Two bosons in a lattice of four wells, in one dimension

Two bosons (ħ = m = 1) move in the continuum between hard walls at x = ±4, in the potential v(x) = 0.5 cos(πx). They have the Gaussian repulsion w(r) = 2 exp(−4r²). E is the lowest level, and E′ the second level.

Bounds, including those on one-particle levels and Onsager's cost, are rounded outwards (lower ones down, upper ones up). Gaps come from the printed numbers.

The lowest one-particle levels are:
orbital | free wavenumber | energy to first order in v | certified at least
1 | (1/8)π | 0.077 + 0 | 0.050
2 | (1/4)π | 0.308 + 0 | 0.274
3 | (3/8)π | 0.694 + 0 | 0.638
4 | (1/2)π | 1.234 − 0.250 | 0.977
5 | (5/8)π | 1.928 + 0 | 1.970
Dropping w gives E ≥ 2 × 0.050 = 0.100.

Onsager: w is positive definite, so the two particles with countercharges 0.3 and 0.3 at −1.25 and 1.25 have energy ≥ 0, self-terms included. In place of their repulsion, v gains 0.3w(|x + 1.25|) + 0.3w(|x − 1.25|), at a cost of ½(2 + 0.3² + 0.3²)w(0) + 0.09w(2.5) ≤ 2.181. The new levels give E ≥ 2 × 0.254 − 2.181 = −1.673, worse than dropping w.

A preliminary trial state gives E ≤ 0.27. Bazley's inequality w ≥ P[P(w + c)⁻¹P]⁻¹P − c holds for any projection P and shift c > 0. If P keeps the orbital products with energy under the cutoff 0.27 + c, all others stay at or above 0.27, and a finite matrix gives the bound. For the orbitals (1,1) alone, ⟨w⟩ ≈ 0.332 would become 1/3.708 − 0.2 ≈ 0.070 at c = 0.2. The cutoff 0.47 keeps (1,1) and (1,2), where 1/(w + 0.2) ≈ [[3.708, 0], [0, 3.311]]. From unrounded entries and orbital energies, H becomes [[0.170, 0], [0, 0.427]], which gives 0.170. The best trial state's main configurations in the first eight orbitals have these uncertified weights.
orbitals | energy | in that matrix's lowest state | in the best trial state
(1,1) | 2 × 0.050 = 0.100 | 1.0000 | 0.8423
(2,2) | 2 × 0.274 = 0.548 | left out | 0.1052
(1,3) | 0.050 + 0.638 = 0.688 | left out | 0.0362
(2,4) | 0.274 + 0.977 = 1.251 | left out | 0.0066
(3,3) | 2 × 0.638 = 1.276 | left out | 0.0050
(4,4) | 2 × 0.977 = 1.954 | left out | 0.0027
(3,5) | 0.638 + 1.970 = 2.608 | left out | 0.0006
all others | – | under 0.0005 | 0.0014

Rayleigh–Ritz gives upper bounds, and gaps are relative to w's effect, 0.168.
c | cutoff | states | lower | upper | gap | time
0.2 | 0.47 | 2 | 0.17 | 0.44 | 161% | 30 ms
0.7 | 0.97 | 5 | 0.230 | 0.296 | 39% | 30 ms
3 | 3.27 | 16 | 0.263 | 0.275 | 7.1% | 30 ms
10 | 10.27 | 51 | 0.26788 | 0.26856 | 0.40% | 40 ms
30 | 30.27 | 151 | 0.2681100 | 0.2681173 | 0.0043% | 60 ms
At the fixed cutoff 10.27, c = 0.5 gives 0.26047, c = 5 gives 0.26728, c = 10 gives 0.26788 and c = 11 gives only the omitted states' 10.27 − 11 = −0.73. Altogether 0.2681100 ≤ E ≤ 0.2681173.

The same method encloses the other states.
state | bound without w | main orbitals and weight | lower | upper | minus E
second level | 0.324 | (1,2), 85% | 0.582987 | 0.583003 | [0.3148697, 0.3148930]
third level | 0.548 | (2,2), 76% | 0.769513 | 0.769531 | [0.5013957, 0.5014210]

Other repulsions give:
w | E | E′ − E
0.2 exp(−4r²) | [0.13129, 0.13130] | [0.23564, 0.23567]
0.5 exp(−4r²) | [0.16934, 0.16935] | [0.25203, 0.25206]
exp(−4r²) | [0.21542, 0.21544] | [0.27739, 0.27743]
3 exp(−4r²) | [0.29550, 0.29552] | [0.33708, 0.33712]